Two-electron density-matrix bounds for quintet CrCl₂, (10e, 9o)

The model geometry, chosen for the quintet, is linear, with these bond lengths in Å: each Cr–Cl 2.18. H is the Coulomb Hamiltonian of 10 electrons in the 9 natural orbitals of a ⁵Ag CASSCF/cc-pVDZ solution, with 24 inner orbitals (7 ag, 1 b₂g, 1 b₃g, 7 b₁u, 4 b₂u, 4 b₃u) kept full. This finite model is defined by its integrals in double precision, and its lower bounds say nothing about the continuum.

Orbitals (D2h labels; main atomic weights; outer means beyond the valence shells):
1 (b₂g), 2 (b₃g): π(Cr–Cl); Cl 3p 95%
3 (ag): σ(Cr–Cl); Cl 3p 81%, Cr 3d 9%
4 (b₂g), 5 (b₃g): Cr 3dπ
6 (b₁g), 7 (ag): Cr 3dδ
8 (ag): σ*(Cr–Cl); Cr 3d 55%, Cr 4s 13%, non-valence 17%
9 (ag): outer Cr dδ

The determinant Φ with occupations |222111100⟩ and unpaired spins up lies at −1962.5053 hartree. E is H's lowest quintet eigenvalue, in millihartree (mEh) from there, and −E will be called the correlation energy. How closely does each positivity condition bound E, and what does it forbid?

Energy bounds are rounded outwards (lower ones down, upper ones up). The gaps and percentages that follow come from the printed numbers, and are rounded down where marked ≥.

⟨H⟩ is linear in the one- and two-electron density matrices (the moments), so its minimum under conditions that every state obeys is a lower bound, here certified in interval arithmetic. The minimizing moments are called the optimum. With annihilators a, occupations n = a†a and their total N, ⟨B†B⟩ ≥ 0 for any linear combination B of monomials aa (D), a†a† (Q) or a†a (G). For aaa (T1) or a†aa (T2), the three-electron terms cancel in ⟨B†B + BB†⟩ ≥ 0. With S_z = S = 2, the sum rules are ⟨X(N↑ − 7)⟩ = ⟨X(N↓ − 3)⟩ = ⟨XS₊⟩ = 0 for X = 1 or a†a. They fix 21 ↑↑, 21 ↑↓ and 3 ↓↓ electron pairs, and 1, 12 and 15 hole pairs. The 1,279 distinct moments fill blocks of these sizes.
operators | Ag | B₁g | B₂g | B₃g
D, Q, ΔS_z = 0 | 25 | 16 | 20 | 20
D, Q, ΔS_z = ±1 | 8 | 8 | 10 | 10
G, ΔS_z = 0 | 50 | 32 | 40 | 40
G, ΔS_z = ±1 | 25 | 16 | 20 | 20
T1, ΔS_z = ±1/2 | 80 | 80 | 82 | 82
T1, ΔS_z = ±3/2 | 16 | 24 | 22 | 22
T2, ΔS_z = ±1/2 | 276 | 249 | 264 | 264
T2, ΔS_z = ±3/2 | 80 | 80 | 82 | 82

H couples Φ by V = 38 mEh to a function with occupations |221111110⟩ that lies Δ = 755 above it, so those two alone reach about Δ/2 − √(V² + Δ²/4) = −1.9. Full CI (680 ⁵Ag functions) gives a state Ψ with the leading weights |222111100⟩ 0.993, |221111110⟩ 0.0025, |221111011⟩ 0.0015, |220111120⟩ 0.0012, |121211110⟩ 0.00048, |211121110⟩ 0.00048 and occupations 1.999, 1.999, 1.992, 1.001, 1.001, 1.000, 0.998, 0.008, 0.002. Ψ proves E ≤ −8.9956 and is numerically exact, so a lower bound's gap to that is its own slack. Among cheaper upper bounds, CISD (116 functions) gives −8.79, CISDT (400 functions) gives −8.9930 and CISDTQ (633 functions) gives −8.9955, with excitations counted by orbital occupations.

In the ladder, Pauli caps each spin orbital at one electron. An eigenvalue is the least value of a condition's mean square over B with coefficients of norm 1, and the last column has those below −10⁻⁵ of the next two conditions, at each optimum.
conditions | E ≥ | gap | gap over −E | seconds | eigenvalues
D | −5752 | 5743.0044 | 63842% | 0.8 | Q −4.0, G −16
D+Pauli | −4313 | 4304.0044 | 47846% | 0.9 | Q −1.0, G −6.7
DQ | −35.9 | 26.9044 | 299% | 1.0 | G −0.15, T1 −0.040
DG | −9.344 | 0.3484 | 3.9% | 1.4 | Q −0.00043, T1 −0.00044
DQG | −9.1652 | 0.1696 | 1.9% | 1.5 | T1 −0.00015, T2 −0.00033
DQG+T1 | −9.0436 | 0.0480 | 0.53% | 2.9 | T2 −0.00006
DQG+T2 | −8.9983 | 0.0027 | 0.030% | 20 | –
DQG+T1+T2 | −8.9983 | 0.0027 | 0.030% | 22 | –

D alone lets orbital 7 [Cr 3dδ] hold 4.50 electrons, and Pauli closes 25% of the D gap.

The D+Pauli optimum violates Q, for example on orbitals 6, 7 [Cr 3dδ]. For B = a†₆↑a†₇↑, B†B = (1−n₆↑)(1−n₇↑) = 1 − n₆↑ − n₇↑ + n₆↑n₇↑ has the rounded mean 0.000 in Ψ, but −0.999 in that optimum. In all, Q closes 99.4% of the D+Pauli gap. Imposing this inequality alone gives E ≥ −4278, or 0.8% of the gain from Q. All of Q on these 2 orbitals gives E ≥ −4106, or 4.8% of that gain.

The DQ optimum violates G, for example on orbitals 1, 2 [π(Cr–Cl)], 4, 5 [Cr 3dπ], 7 [Cr 3dδ] and 9 [outer Cr dδ]. Take B₁ = a†₄↓a₁↓, B₂ = a†₅↓a₂↓ and B₃ = a†₇↑a₉↑.
rounded mean of | Ψ | DQ
B₁†B₁ = n₁↓(1−n₄↓) = n₁↓ − n₁↓n₄↓ | 0.999 | 0.964
B₂†B₂ = n₂↓(1−n₅↓) = n₂↓ − n₂↓n₅↓ | 0.999 | 0.964
B₃†B₃ = (1−n₇↑)n₉↑ = n₉↑ − n₇↑n₉↑ | 0.002 | 0.012
B₁†B₂ = a†₁↓a₄↓a†₅↓a₂↓ = −a†₁↓a†₅↓a₄↓a₂↓ | 0.001 | 0.010
B₁†B₃ = a†₁↓a₄↓a†₇↑a₉↑ = a†₁↓a†₇↑a₉↑a₄↓ | −0.015 | −0.133
B₂†B₃ = a†₂↓a₅↓a†₇↑a₉↑ = a†₂↓a†₇↑a₉↑a₅↓ | −0.015 | −0.133
For B = B₁ + B₂ + 5B₃, the last column gives ⟨B†B⟩ = 0.964 + 0.964 + 25×0.012 + 2×0.010 − 10×0.133 − 10×0.133 = −0.412, against 1.750 in Ψ. In all, G closes 99.4% of the DQ gap. Imposing this 3×3 block alone gives E ≥ −32.9, or 11% of the gain from G. All of G on these 6 orbitals gives E ≥ −27.50, or 31% of that gain.

The DG optimum violates Q, for example on orbitals 1, 2 [π(Cr–Cl)]. For B = a†₁↓a†₂↓, B†B = (1−n₁↓)(1−n₂↓) = 1 − n₁↓ − n₂↓ + n₁↓n₂↓ has the mean 0.0001 in Ψ, but −0.0003 in that optimum. In all, Q closes 51% of the DG gap. Imposing this inequality alone gives E ≥ −9.316, or 16% of the gain from Q. All of Q on these 2 orbitals gives E ≥ −9.311, or 18% of that gain.

The DQG optimum violates T1, for example on orbitals 6, 7 [Cr 3dδ]. For B = a₇↑a₆↓a₆↑ (braces are anticommutators), {B†, B} = n₆↑n₆↓n₇↑ + (1−n₆↑)(1−n₆↓)(1−n₇↑) = 1 − n₆↑ − n₆↓ − n₇↑ + n₆↑n₆↓ + n₆↑n₇↑ + n₆↓n₇↑ has the mean 0.00001 in Ψ, but −0.00011 in that optimum. In all, T1 closes 72% of the DQG gap. Imposing this inequality alone gives E ≥ −9.1583, or 5.7% of the gain from T1. All of T1 on these 2 orbitals gives E ≥ −9.1579, or 6.0% of that gain.

T2 closes 98% of the DQG gap. Its eigenvalue −0.00033 at that optimum belongs to B = 0.66 n₉↑a₇↑ + 0.31 n₁↓a₇↑ + 0.31 n₂↓a₇↑ − 0.24 n₆↓a₇↑ − 0.20 a†₄↓a₉↑a₁↓ + …

T2 closes 94% of the DQG+T1 gap. Its eigenvalue −0.00006 at that optimum belongs to B = 0.56 n₉↑a₇↑ + 0.25 a†₃↓a₈↓a₇↑ − 0.22 n₇↓a₇↑ + 0.20 n₄↓a₉↑ + 0.20 n₅↓a₉↑ + …

The optima's moments, here and above, are uncertified. In this selection, n with no arrow counts both spins, and S is an orbital's spin.
rounded mean of | Ψ | DQG+T1+T2 | DQG+T1 | DQG | DQ
n₁, n₂ | 1.999 | 1.999 | 1.999 | 1.999 | 1.965
n₃ | 1.992 | 1.992 | 1.992 | 1.992 | 1.969
n₄, n₅ | 1.001 | 1.001 | 1.001 | 1.001 | 1.012
n₆ | 1.000 | 1.000 | 1.000 | 1.000 | 1.008
n₇ | 0.998 | 0.998 | 0.998 | 0.998 | 1.002
n₈ | 0.008 | 0.008 | 0.008 | 0.008 | 0.043
n₉ | 0.002 | 0.002 | 0.002 | 0.002 | 0.024
a†₈↑a†₈↓a₃↓a₃↑ | −0.035 | −0.034 | −0.035 | −0.035 | −0.106
S₄·S₆ | 0.250 | 0.250 | 0.250 | 0.250 | 0.242
S₄·S₅ | 0.250 | 0.250 | 0.250 | 0.249 | 0.238

So −8.9983 ≤ E ≤ −8.9956. CISD provably holds at least 8.79/9.1652 ≥ 95.9% of the correlation energy by DQG, and 8.79/8.9983 ≥ 97.6% by DQG+T1+T2.